A few dressed operators in place of all of T1 and T2: 4 electrons in 5 orbitals of the cation C=[C+]BC

The cation C₃H₆B⁺ (SMILES C=[C+]BC, with its heavy atoms numbered from the left). Bond lengths in Å: C2–B 1.46; B–H7 1.18. We keep 4 electrons in 5 localized RHF/6-31G orbitals, and freeze the other 24. Filled in the mean field: 1 = σ(C2–B), 2 = σ(B–H7). Empty: 3 = p(C2), 4 = σ*(B–H7), 5 = σ*(C2–B).

H = Σ h_pq E_pq + ½ Σ (pq|rs)(E_pq E_rs − δ_qr E_ps), where E_pq = a_p†a_q + b_p†b_q, and a and b annihilate up and down electrons. Our bounds are for this finite model, defined by these rounded integrals, with h_pq = h_qp, (pq|rs) = (qp|rs) = (rs|pq) and all others zero. Repulsion integrals under 8 were replaced by their mean field. All energies are in millihartree.
h11 = −2439, h22 = −2095, h33 = −1618, h44 = −1256, h55 = −1327, h12 = −116, h13 = 30, h14 = −52, h15 = 10, h23 = −11, h24 = −87, h25 = 59, h34 = 72, h35 = −15, h45 = 57
(11|11) = 704, (11|22) = 359, (11|33) = 533, (11|44) = 365, (11|55) = 606, (22|22) = 607, (22|33) = 291, (22|44) = 587, (22|55) = 397, (33|33) = 599, (33|44) = 283, (33|55) = 469, (44|44) = 613, (44|55) = 409, (55|55) = 585
(12|12) = 15, (13|13) = 53, (14|14) = 14, (15|15) = 126, (23|23) = 29, (24|24) = 141, (25|25) = 22, (34|34) = 8, (35|35) = 30, (45|45) = 25
(11|15) = 79, (11|23) = −38, (11|24) = 72, (11|25) = −34, (11|34) = 18, (11|45) = −14, (22|12) = 20, (22|13) = −15, (22|14) = 26, (22|15) = −50, (22|23) = 69, (22|24) = −44, (22|35) = −8, (22|45) = −24, (33|15) = 121, (33|23) = −61, (33|24) = 33, (33|25) = −25, (33|34) = 18, (33|45) = −13, (44|12) = 13, (44|13) = −11, (44|14) = 21, (44|15) = −61, (44|23) = 67, (44|24) = −59, (44|45) = −18, (55|15) = 27, (55|23) = −12, (55|24) = 80, (55|25) = −21, (55|34) = 24
(12|13) = −18, (12|14) = 13, (12|15) = −9, (12|25) = −11, (12|35) = −13, (12|45) = −13, (13|14) = −10, (13|35) = 37, (14|25) = −10, (14|45) = −16, (15|23) = −36, (15|24) = −20, (23|24) = −13, (24|25) = −10, (24|34) = 28, (24|45) = 11, (25|45) = 17, (35|45) = 8

Can we bound the energy E of the lowest singlet to within 0.15 with a few well-chosen sums of cubic operators? The variational 2-RDM (two-electron reduced density matrix) lower bound, or bootstrap, is a semidefinite program. Its unknowns are the one- and two-body moments (expectation values), and it minimizes ⟨H⟩ under conditions that the true state meets. The moments that it finds, the minimizer, need not be those of any state. They can be taken real, and averaged over spin rotations. We start with the sum rules ⟨N⟩ = 4, ⟨E_pq N⟩ = 4⟨E_pq⟩ and ⟨S²⟩ = 0, and with ⟨O†O⟩ ≥ 0 for every O that removes two electrons (the P condition), adds two (Q) or moves one (G). The three-index conditions T1 and T2 are large, so we impose them only on a few chosen operators, such as eigenvectors of their matrices at the current minimizer. Each can give a separate inequality, or a row of a small matrix, which covers their combinations too. At each step we try further conditions, shortlist them by their results, and from that list keep the cheapest that meets the target, or else the cheapest that gains at least three quarters as much as the best.

For orbital 1, say, α1 = a1†a1, β1 = b1†b1, α1′ = 1 − α1, n1 = E11, m1 = 2 − n1, S1 is its spin, and d1 projects on double occupation. A configuration lists the number of electrons in each orbital. The upper bound comes from a trial state, here the lowest singlet eigenvector, at −6377.649. Its main configurations, with their weights rounded down, are 22000 98.3%, 20020 0.69%, 02002 0.29%, 11101 0.20%, 02200 0.18%, 20110 0.09%. Numbers are computed in floating point unless they are called proved. Proved bounds are rounded outwards. Unproved energies and gains can be off by 1 in their last digit, as we round them so that they add up. Working uses the printed numbers, an expectation value given without working uses the unrounded moments, and a 0 may be a small number rounded.

Step 1. P, Q and G give −6378.881, which leaves a gap of 1.232. We show a few of the moments, rounded, in units of 10⁻⁴. We mostly pick ones that differ a lot from the trial state's, or that a test below depends on.
moment | meaning | trial state | minimizer
d3 | p(C2) doubly occupied | 26 | 30
m1m2 | holes in σ(C2–B) times holes in σ(B–H7) | 27 | 82
m1n4 | holes in σ(C2–B) times electrons in σ*(B–H7) | 8 | 45
m2n3 | holes in σ(B–H7) times electrons in p(C2) | 76 | 115
S2·S3 | spin correlation of σ(B–H7) and p(C2) | −19 | −23
E51² | a pair from σ(C2–B) to σ*(C2–B) | −1082 | −1141
E41E52 | electrons from σ(C2–B) to σ*(B–H7) and from σ(B–H7) to σ*(C2–B) | 66 | 282
Against the trial state, the minimizer changes the terms of H that move no electrons by +1.87. Among the others, it saves most on moving a pair from σ(C2–B) to σ*(C2–B) (−0.74), then two electrons from σ(C2–B) and σ(B–H7) to σ*(B–H7) and σ*(C2–B) (−0.56), then a pair from σ(B–H7) to σ*(B–H7) (−0.41).
With K = n3 + n4 + n5 electrons excited, ⟨K(K − 1)⟩/⟨K⟩ would be 1 for double excitations alone. It is 1.00 in the trial state and 1.30 in the minimizer, whose excitations come in larger bunches.

Erdahl's T1 condition is ⟨O†O + OO†⟩ ≥ 0 for any sum O of products of three annihilators. The three-body terms cancel. T2 is like T1, but for products of a creator followed by two annihilators.
We count one eigenvector for each spin multiplet, and mark the quartets with a star. T1's lowest eigenvalues are −13, −12, −11, −9.8, −6.8, −5.4, −4.8, −3.4, −0.5. T2's lowest eigenvalues are −21, −19, −18, −17, −16, −16, −14, −14, −13*. The lowest eigenvector of T2 begins 0.31 a1†b1a1 − 0.26 a1†b2a2 + 0.26 a2†a2b1 − 0.20 a2†b2a1 + 0.19 a2†b3a1. These terms carry 31% of its weight, and on their own give ⟨O†O + OO†⟩ = 38, so the small terms are what makes it negative.

To find the numbered tests, we scan thousands of simple three-index inequalities at the minimizer, and pick a few that it breaks, favouring short ones with a large estimated gain.

(1) This tests the amplitude for moving an electron from p(C2) to σ*(B–H7) with the T2 operators u = b3†a3a4, v = b4†a3a4 and w = b2†a2a4, writing (u,v) for ⟨u†v + vu†⟩.
(u,u) = ⟨α3β3′α4 + α3′β3α4′⟩ = ⟨β3 − α3β3 + α3α4 − β3α4⟩ = 51 − 30 + 6 − 12 = 15
(v,v) = ⟨α3α4β4′ + α3′α4′β4⟩ = ⟨β4 + α3α4 − α3β4 − α4β4⟩ = 81 + 6 − 12 − 74 = 1
(w,w) = ⟨α2β2′α4 + α2′β2α4′⟩ = ⟨α2′ − α2′β2′ − α2′α4 + β2′α4⟩ = 111 − 94 − 80 + 80 = 17
(u,v) = ⟨b4†b3 − b4†b3α3 − b4†b3α4⟩ = −26 − (−12) − (−20) = 6
(u,w) = ⟨−a2†b3†b2a3⟩ = −15
(v,w) = ⟨−a2†b4†b2a3⟩ = −2
For O = 4u − 4v + 3w, (O,O) = 16(15) + 16(1) + 9(17) − 32(6) + 24(−15) − 24(−2) = −95, which is impossible. The trial state gives 35.

T2′ extends T2 by letting each of its two squares add its own single annihilators, on any of the same orbitals, to O. Three sets in braces give the orbitals for each of O's three factors. Eigenvectors halfway to the trial state are taken at the mean of its moments and the minimizer's. Hastings's perturbative operators are [T, a_p] for empty p and [T†, a_p] for filled p, where T = ½ Σ (pi|qj) E_pi E_qj/(ε_i + ε_j − ε_p − ε_q), over filled i, j and empty p, q, has the double excitations of first-order perturbation theory, and ε is the diagonal of the Fock matrix.
A condition's cost is its number of Lagrange multipliers: one for an equation or inequality, and r(r + 1)/2 for each spin block with r rows, which makes 1000 for P, Q and G. Its gain is the rise in the bound when we add it and solve again.
condition | cost | gain
lowest T1 eigenvector | 1 | 0.307
lowest T2 eigenvector | 1 | 0.424
(1) with any coefficients | 6 | 0.065
7 lowest T1 eigenvectors as separate inequalities | 7 | 0.518
7 lowest T2 eigenvectors as separate inequalities | 7 | 0.562
7 lowest T2 eigenvectors halfway to the trial state as one matrix | 22 | 0.750
7 lowest T1 eigenvectors as one matrix | 28 | 0.673
7 lowest T1 eigenvectors halfway to the trial state as one matrix | 28 | 0.804
7 lowest T2 eigenvectors as one matrix | 28 | 0.620
T1 on {1,2}{1,2}{3,4,5} | 84 | 0.132
T2′ on the commutators [H, a_p] | 120 | 0.000
T2′ on the perturbative operators | 120 | 0.148
We keep the 7 lowest T2 eigenvectors halfway to the trial state as one matrix, and the gap falls to 0.482.

Step 2.
moment | meaning | trial state | minimizer
d5 | σ*(C2–B) doubly occupied | 31 | 33
n3 | electrons in p(C2) | 91 | 97
m1m2 | holes in σ(C2–B) times holes in σ(B–H7) | 27 | 40
E51² | a pair from σ(C2–B) to σ*(C2–B) | −1082 | −1118
E21E54 | electrons from σ(C2–B) to σ(B–H7) and from σ*(B–H7) to σ*(C2–B) | 25 | 36

T1's lowest eigenvalues are −5.4, −3.7, −2.9, −2.5, −2.1, −1.8, −0.8. T2's lowest eigenvalues are −7.1, −6.7, −6.5, −5.9, −5.6, −4.9*, −4.9, −4.7, −4.2*. The lowest eigenvector of T2 begins 0.34 b5†b4b2 + 0.26 a5†a4b2 + 0.25 b5†b3b2 − 0.23 a3†a5b2 − 0.21 a2†b2a1. These terms carry 34% of its weight, and on their own give ⟨O†O + OO†⟩ = 2.

(2) This tests the amplitude for moving two electrons from σ(C2–B) and σ*(B–H7) to σ(B–H7) and σ*(C2–B) with the T2 operators u = b5†a1a5, v = b2†a1a2 and w = b4†a2a5.
(u,u) = ⟨α1α5β5′ + α1′α5′β5⟩ = ⟨α5 − α1′α5 + α1′β5 − α5β5⟩ = 43 − 43 + 33 − 33 = 0
(v,v) = ⟨α1α2β2′ + α1′α2′β2⟩ = ⟨β2′ + α1′α2′ − α1′β2′ − α2′β2′⟩ = 107 + 8 − 12 − 91 = 12
(w,w) = ⟨α2β4′α5 + α2′β4α5′⟩ = ⟨α5 + α2′β4 − α2′α5 − β4α5⟩ = 43 + 79 − 8 − 3 = 111
(u,v) = ⟨−a2†b5†b2a5⟩ = 2
(u,w) = ⟨−a2†b5†b4a1⟩ = −10
(v,w) = ⟨a5†b2†b4a1⟩ = 2
For O = 10u − v + w, (O,O) = 100(0) + 12 + 111 − 20(2) + 20(−10) − 2(2) = −121, which is impossible. The trial state gives 81. Mixing in 121/202 ≈ 60% of the trial state would repair it, so alone it can close at most that much of the gap.

To search for good orbitals for a type of condition, we estimate the gains of many choices, solve with up to three of the most promising, and list the best. Other candidates may just take the orbitals of a numbered test. In all we solve with 11 conditions, and list 9.
condition | cost | gain
lowest T2 eigenvector | 1 | 0.108
(2) alone | 1 | 0.021
7 lowest T1 eigenvectors as separate inequalities | 7 | 0.087
7 lowest T2 eigenvectors as separate inequalities | 7 | 0.133
7 lowest T2 eigenvectors as one matrix | 22 | 0.152
7 lowest T1 eigenvectors as one matrix | 28 | 0.134
7 lowest T1 eigenvectors halfway to the trial state as one matrix | 28 | 0.154
7 lowest T2 eigenvectors in one matrix with those kept | 81 | 0.182
T2 on {3,4,5}†{5}{1,2} | 99 | 0.031
We keep the 7 lowest T2 eigenvectors as one matrix, and the gap falls to 0.330.

Step 3.
moment | meaning | trial state | minimizer
m1 | holes in σ(C2–B) | 125 | 130
m1n5 | holes in σ(C2–B) times electrons in σ*(C2–B) | 142 | 150
m2n4 | holes in σ(B–H7) times electrons in σ*(B–H7) | 306 | 316
E42² | a pair from σ(B–H7) to σ*(B–H7) | −1666 | −1696
E51² | a pair from σ(C2–B) to σ*(C2–B) | −1082 | −1114

T1's lowest eigenvalues are −2.4, −2.2, −1.5, −1.5, −1.1, −1.0, −0.8, −0.5, −0.2. T2's lowest eigenvalues are −4.0, −3.3, −3.0, −2.7, −2.6*, −2.6, −2.4, −2.3, −2.3. The lowest eigenvector of T2 begins 0.34 a2†b2a1 + 0.34 a2†a5b2 + 0.23 a2†a5b1 + 0.22 a5†b5a2 + 0.19 b2†b2b1. These terms carry 37% of its weight, and on their own give ⟨O†O + OO†⟩ = 362.

condition | cost | gain
7 lowest T1 eigenvectors as separate inequalities | 7 | 0.061
7 lowest T2 eigenvectors as separate inequalities | 7 | 0.072
9 lowest T1 eigenvectors as separate inequalities | 9 | 0.061
7 lowest T2 eigenvectors as one matrix | 22 | 0.107
7 lowest T2 eigenvectors halfway to the trial state as one matrix | 22 | 0.116
7 lowest T1 eigenvectors as one matrix | 28 | 0.095
7 lowest T1 eigenvectors halfway to the trial state as one matrix | 28 | 0.109
T2 on {1,2,5}†{1}{2,5} | 99 | 0.000
7 lowest T2 eigenvectors in one matrix with those kept | 177 | 0.160
We keep the 7 lowest T2 eigenvectors in one matrix with those kept, and the gap falls to 0.170.

Step 4. The unit is now 10⁻⁵.
moment | meaning | trial state | minimizer
m2 | holes in σ(B–H7) | 2068 | 2106
n3 | electrons in p(C2) | 910 | 931
S2·S3 | spin correlation of σ(B–H7) and p(C2) | −194 | −205
E42² | a pair from σ(B–H7) to σ*(B–H7) | −16664 | −16791
E51² | a pair from σ(C2–B) to σ*(C2–B) | −10825 | −10968
Against the trial state, the minimizer changes the terms of H that move no electrons by +0.431. Among the others, it saves most on moving a pair from σ(C2–B) to σ*(C2–B) (−0.181), then a pair from σ(B–H7) to σ*(B–H7) (−0.178), then two electrons from σ(C2–B) and σ(B–H7) to p(C2) and σ*(C2–B) (−0.090).

T1's lowest eigenvalues are −8.8, −7.2, −6.7, −4.3, −3.6, −1.9, −0.9. T2's lowest eigenvalues are −16, −15, −13, −12, −11, −11*, −9.7*, −9.7, −9.2. The lowest eigenvector of T2 begins 0.41 a4†b4a1 + 0.30 a4†b4a3 − 0.30 a4†a4b1 − 0.20 a4†a4b3 + 0.19 a1†a3b1. These terms carry 42% of its weight, and on their own give ⟨O†O + OO†⟩ = 135.

condition | cost | gain
lowest T2 eigenvector | 1 | 0.015
7 lowest T1 eigenvectors as separate inequalities | 7 | 0.022
7 lowest T2 eigenvectors as separate inequalities | 7 | 0.034
7 lowest T2 eigenvectors as one matrix | 18 | 0.038
6 lowest T1 eigenvectors halfway to the trial state as one matrix | 21 | 0.039
7 lowest T1 eigenvectors as one matrix | 28 | 0.035
7 lowest T2 eigenvectors in one matrix with those kept | 291 | 0.056
We keep the 7 lowest T2 eigenvectors as separate inequalities, and the gap falls to 0.136.

These four additions cost 228, and meet the target. Leaving out each addition in turn would lose 0.000, 0.000, 0.192 and 0.034. So step 1's addition, the costliest that the target can spare, could now be dropped, which would save 22 and leave a gap of 0.136. For comparison, P, Q and G would leave 0.164 with all of T1 at a cost of 875, or 0.002 with all of T2′ at a cost of 10455.

For the conditions that we kept, the Lagrange multipliers write H as a constant plus terms with nonnegative expectation values (a sum-of-squares certificate, too long to print). Rounding them and the trial state, checking in exact arithmetic and rounding the result outwards proves −6377.785 ≤ E ≤ −6377.648.
Evaluating the certificate in the trial state shows where the remaining gap is, rounded so as to add up: 0.020 in P, 0.015 in Q, 0.051 in G, 0.041 in step 3's addition and 0.009 in step 4's addition. The other conditions have under 0.001 each.